Bounds on ground-state correlations in the Kondo lattice model on the two-leg ladder at n = 3/4

Spin-½ electrons move on an infinite one-dimensional lattice with sites A and B in each cell. Each site i also has a localized spin ½, labelled i′. Each cell's bonds, with the far end's cell offset in brackets, are of two types:
  α (legs): A–A(1), B–B(1), with t = 1
  β (rungs): A–B, with t = 1.5
Each site has three bonds.

  H = −Σ_bonds t T_ij + Σ_sites J_K S_i·S_i′,

with T_ij = Σ_σ (c†_iσ c_jσ + h.c.), n_i = n_i↑ + n_i↓ and S_i the spin at i. Here J_K = −4. There are n = 3/4 electrons per site, or 3/2 per cell, and e is the ground-state energy per site. What can be proved about ⟨S(A0)·S(A0′)⟩ and ⟨d(A0)⟩, with d_i = n_i↑ n_i↓, and about other local means, in any ground state averaged over the translations and point symmetries of H? Sites are named by position, so B1 is site B of cell 1.

Bounds and proved ranges are rounded outwards (lower ends down, upper ends up), and a tiny safety margin can shift even round values. Percentages and ratios come from the printed numbers.

Averaging also over spin rotations changes none of the means bounded here. The state's expectation values (moments) have the given density, and obey four more kinds of constraint. Minimizing and maximizing a mean over all symmetric moments that do so is a semidefinite program, whose dual certifies the range.

Positivity: ⟨O†O⟩ ≥ 0 for every O on one bond, and for all linear combinations of the following. Operators are taken from windows: those of radius 0 to 4, counted in bonds, around the site A0 hold 1, 4, 8, 12 and 16 sites. The largest supplies c_i; {b_i, S_i′ c_i}. That of radius 1 supplies S_i; {n_i, n_i², S_i S_i′}; c_i c_i; c†_i c_j; c_i c_j; ñ_i c_j; S_i c_j; c†_i c_j c_j; S_i S_j; ñ_i c_l. Here a pair i, j is a bond; l is two bonds from i; ñ_i = n_i − 1; b_iσ = (2n_i,−σ − 1)c_iσ. Adjoints and all spin components are included, and an index may be primed. These involve 773 moments and give e ≥ −2.0247.

Energy: a ground state lies below every trial state. Uncorrelated sites, filled at random so as to minimize just the on-site terms, have energy −0.75. A Fermi sea among frozen local spins (hardly any net spin) gives e ≤ −1.8532. Matrix-product states of bond dimension 16, 40 and 100 give e ≤ −1.8706, −1.9029 and −1.9265. So the moments' energy is held below −1.9265.

Stationarity: ⟨[H, O]⟩ = 0 for every number-conserving O. A search among O of low degree gave 23 independent equations with no new moments, raising the bound to −2.0222.

Stability: the state is a ground state of H − μN for some chemical potential μ, so ⟨O†[H − μN, O]⟩ ≥ 0. This is imposed for linear combinations of one-site operators from the window of radius 1. Since μ is unknown, they have to conserve N. For Hermitian O it is the sum rule ⟨[O, [H, O]]⟩ ≥ 0, and with X_ij = Σ_σ (c†_iσ c_jσ + h.c.) n_i,−σ:
  O = n(A0) gives 1.5⟨T(A0,B0)⟩ + 2⟨T(A0,A1)⟩ ≥ 0;
  O = d(A0) gives 1.5⟨X(A0,B0)⟩ + 2⟨X(A0,A1)⟩ ≥ 0;
  O = Sᶻ(A0) gives (8/3)⟨S(A0)·S(A0′)⟩ + 0.375⟨T(A0,B0)⟩ + 0.5⟨T(A0,A1)⟩ ≥ 0.

The table has the proved ranges as constraints are added, and then as some are weakened again.
constraints | ⟨S(A0)·S(A0′)⟩ | ⟨d(A0)⟩ | seconds
single bonds and energy | −0.170 to 0.187 | 0.002 to 0.318 | 0.1
positivity and energy | 0.086 to 0.170 | 0.028 to 0.173 | 3
+ stationarity | 0.092 to 0.156 | 0.048 to 0.158 | 3
+ stability | 0.093 to 0.156 | 0.048 to 0.158 | 3
all four, with the mean-field ceiling −1.8532 | 0.075 to 0.162 | 0.036 to 0.177 | 3
no energy ceiling | −0.001 to 0.188 | 0.000 to 0.376 | 3
no energy ceiling and no stability | −0.543 to 0.188 | 0.000 to 0.376 | 3
For ⟨S(A0)·S(A0′)⟩, stationarity narrows the range by 24%, and stability then narrows it by 1.6%. With no ceiling it is 3.0 times as wide, and there stability cuts 74% of the range. For ⟨d(A0)⟩, stationarity narrows the range by 24%. With no ceiling it is 3.4 times as wide.

With all constraints, and P_ij = c†_i↑ c†_i↓ c_j↓ c_j↑ + h.c., the proved ranges are these, beside uncertified values.
mean | bonds apart | proved range | best trial state | mean field
⟨d(A0)⟩ | 0 | 0.048 to 0.158 | 0.094 | 0.099
⟨T(A0,A1)⟩ | 1 | 0.362 to 0.964 | 0.562 | 0.668
⟨T(A0,B0)⟩ | 1 | 0.558 to 1.407 | 1.155 | 1.033
⟨T(A0,A2)⟩ | 2 | −0.406 to 0.338 | −0.176 | −0.045
⟨S(A0)·S(A0′)⟩ | 0 | 0.093 to 0.156 | 0.125 | 0.103
⟨S(A0′)·S(B0′)⟩ | 1 | −0.683 to 0.250 | −0.584 | −0.250
⟨S(A0′)·S(A1′)⟩ | 1 | −0.481 to 0.250 | −0.061 | −0.125
⟨S(A0)·S(B0)⟩ | 1 | −0.283 to 0.044 | −0.190 | −0.142
⟨S(A0)·S(A1)⟩ | 1 | −0.220 to 0.080 | −0.041 | −0.061
⟨S(B0)·S(A1)⟩ | 2 | −0.327 to 0.250 | −0.003 | 0.011
⟨n(A0) n(A1)⟩ | 1 | 0.307 to 0.699 | 0.515 | 0.497
⟨n(A0) n(B0)⟩ | 1 | 0.240 to 0.656 | 0.409 | 0.429
⟨n(A0) n(A2)⟩ | 2 | 0.301 to 0.825 | 0.554 | 0.561
⟨n(B0) n(A1)⟩ | 2 | 0.353 to 0.747 | 0.544 | 0.547
⟨P(A0,A1)⟩ | 1 | −0.115 to 0.207 | 0.029 | 0.046
⟨P(A0,B0)⟩ | 1 | −0.068 to 0.273 | 0.154 | 0.133

The sign of the spin correlation is ferromagnetic for ⟨S(A0)·S(A0′)⟩, and left open for ⟨S(A0′)·S(B0′)⟩, ⟨S(A0′)·S(A1′)⟩, ⟨S(A0)·S(B0)⟩, ⟨S(A0)·S(A1)⟩ and ⟨S(B0)·S(A1)⟩. The ranges exclude none of the mean-field values. The energy itself is known to 8.1% of the 1.1765 gained over the uncorrelated sites: −2.0222 ≤ e ≤ −1.9265.